Glauber dynamics of a lattice gas on the Shastry–Sutherland lattice

Every site of the Shastry–Sutherland lattice (each site has 4 axial bonds and 1 diagonal bond) has a particle (●) or none (○). A configuration's weight has a factor 1/3 per axial bond with both ends occupied, 1/2 per diagonal bond with both ends occupied and 1/2 per particle. At rate 1 each site is redrawn given the rest. Bound the generator's least nonzero decay rate Δ, for all large periodic systems whose sides are multiples of 6 cells.

All bounds and ranges are rounded outwards (lower limits down, upper ones up). The percentage width comes from the printed bounds.

Dobrushin's bound. A one-site difference between two coupled copies heals at rate 1. It spreads to a neighbour no faster than its influence, the total variation by which it changes that neighbour's law. So Δ ≥ 1 − Σ influence. Throughout, outside neighbours are treated as independent, even if shared or adjacent, which only adds cases. A site's law, as one neighbour (the partner) changes, with one row for each value of its odds:
other neighbours | odds ●:○ without the partner | P(●) if the partner is ●, ○ | influence
axial bond:
axial ●●●, diagonal ● | 1:108 | 1/325, 1/109 | 216/35425
axial ●●●, diagonal ○ | 1:54 | 1/163, 1/55 | 108/8965
axial ●●○, diagonal ● | 1:36 | 1/109, 1/37 | 72/4033
axial ●●○, diagonal ○ | 1:18 | 1/55, 1/19 | 36/1045
axial ●○○, diagonal ● | 1:12 | 1/37, 1/13 | 24/481
axial ●○○, diagonal ○ | 1:6 | 1/19, 1/7 | 12/133
axial ○○○, diagonal ● | 1:4 | 1/13, 1/5 | 8/65
axial ○○○, diagonal ○ | 1:2 | 1/7, 1/3 | 4/21
diagonal bond:
axial ●●●● | 1:162 | 1/325, 1/163 | 162/52975
axial ●●●○ | 1:54 | 1/109, 1/55 | 54/5995
axial ●●○○ | 1:18 | 1/37, 1/19 | 18/703
axial ●○○○ | 1:6 | 1/13, 1/7 | 6/91
axial ○○○○ | 1:2 | 1/5, 1/3 | 2/15
Here 1 − (4·4/21 + 1·2/15) gives Δ ≥ 11/105.

Pairs. Minus the generator is a sum H of projectors hₓ = 1 − (conditional average over site x), which commute unless adjacent, so H² ≥ H + Σ{h,h′} over bonds. Also {h,h′} ≥ −c(h + h′), with c the two sites' maximal correlation given the rest. The largest distinct values:
bond | their odds without each other | joint weights | c²
axial | 1:2, 1:2 | [[1,6], [6,12]] | 24²/(7·18·7·18) = 16/441
diagonal | 1:2, 1:2 | [[1,4], [4,8]] | 8²/(5·12·5·12) = 4/225
So the largest c on each bond equals the largest influence, and this gains nothing on Dobrushin.

The coefficient of h may depend on the other sites, which h leaves alone. An exact check shows {h,h′} + ah + a′h′ ≥ 0 with these a, listed by the site's odds without its partner, for partner ●, ○:
axial bond: 1:108 → 0.15, 0.01; 1:54 → 0.17, 0.02; 1:36 → 0.22, 0.02; 1:18 → 0.22, 0.04; 1:12 → 0.29, 0.05; 1:6 → 0.3, 0.08; 1:4 → 0.37, 0.1; 1:2 → 0.4, 0.15
diagonal bond: 1:162 → 0.09, 0.01; 1:54 → 0.04, 0.01; 1:18 → 0.09, 0.03; 1:6 → 0.19, 0.06; 1:2 → 0.29, 0.09
Over its bonds, a site's a add up, for example, to 4·0.15 + 0.09 = 0.69 amid axial ●●●●, diagonal ●; 2·0.02 + 2·0.29 + 0.09 = 0.71 amid axial ●●○○, diagonal ●; 2·0.04 + 2·0.3 + 0.03 = 0.71 amid axial ●●○○, diagonal ○; 3·0.05 + 0.37 + 0.19 = 0.71 amid axial ●○○○, diagonal ●; 3·0.08 + 0.4 + 0.06 = 0.7 amid axial ●○○○, diagonal ○; 4·0.1 + 0.29 = 0.69 amid axial ○○○○, diagonal ●; 4·0.15 + 0.09 = 0.69 amid axial ○○○○, diagonal ○. The largest possible sum is 0.71, so Δ ≥ 0.29.

Clusters. A semidefinite program shares the products in H² among the bonds and the connected sets of k sites, so that each set's Σb{h,h′} + Σah is ≥ 0 for every boundary. Then Δ ≥ 1 − Σa, summed over the sets that contain a site.
k | shapes | boundary cases | Δ ≥ (each a constant) | Δ ≥ (each a depends on the neighbours) | unknowns in the latter | seconds
2 | 2 | 51 | 0.104 | 0.320 | 26 | 0.03
3 | 3 | 487 | 0.418 | 0.517 | 143 | 0.9
Without the positive products of non-neighbours, k = 3 gives 0.517.

Upper bound. Δ ≤ ⟨H²⟩/⟨H⟩ for any test function. Take Σεₓuₓ, with u = 1, 0 on ●, ○ and ε changing sign across axial bonds only. With dₓ = hₓuₓ, the ratio is 1 + 2Σ_bonds Re(ε*ε′)⟨dd′⟩/Σ_sites |ε|²⟨d²⟩. Each average lies between its extremes over all boundary conditions of a surrounding patch:
patch | ⟨d²⟩ | ⟨dd′⟩ axial | ⟨dd′⟩ diagonal | Δ ≤
9 sites (0.02 s) | 0.118 to 0.197 | 0.0143 to 0.033 | 0.0098 to 0.0252 | 0.838
14 sites (0.03 s) | 0.121 to 0.169 | 0.0145 to 0.027 | 0.01 to 0.0204 | 0.778
20 sites (0.5 s) | 0.13 to 0.148 | 0.0152 to 0.0198 | 0.011 to 0.0147 | 0.689
Per cell, the last is 1 + (−16·0.0152 + 4·0.0147)/(4·0.148). So 0.517 ≤ Δ ≤ 0.689, a width of 25% of the upper bound.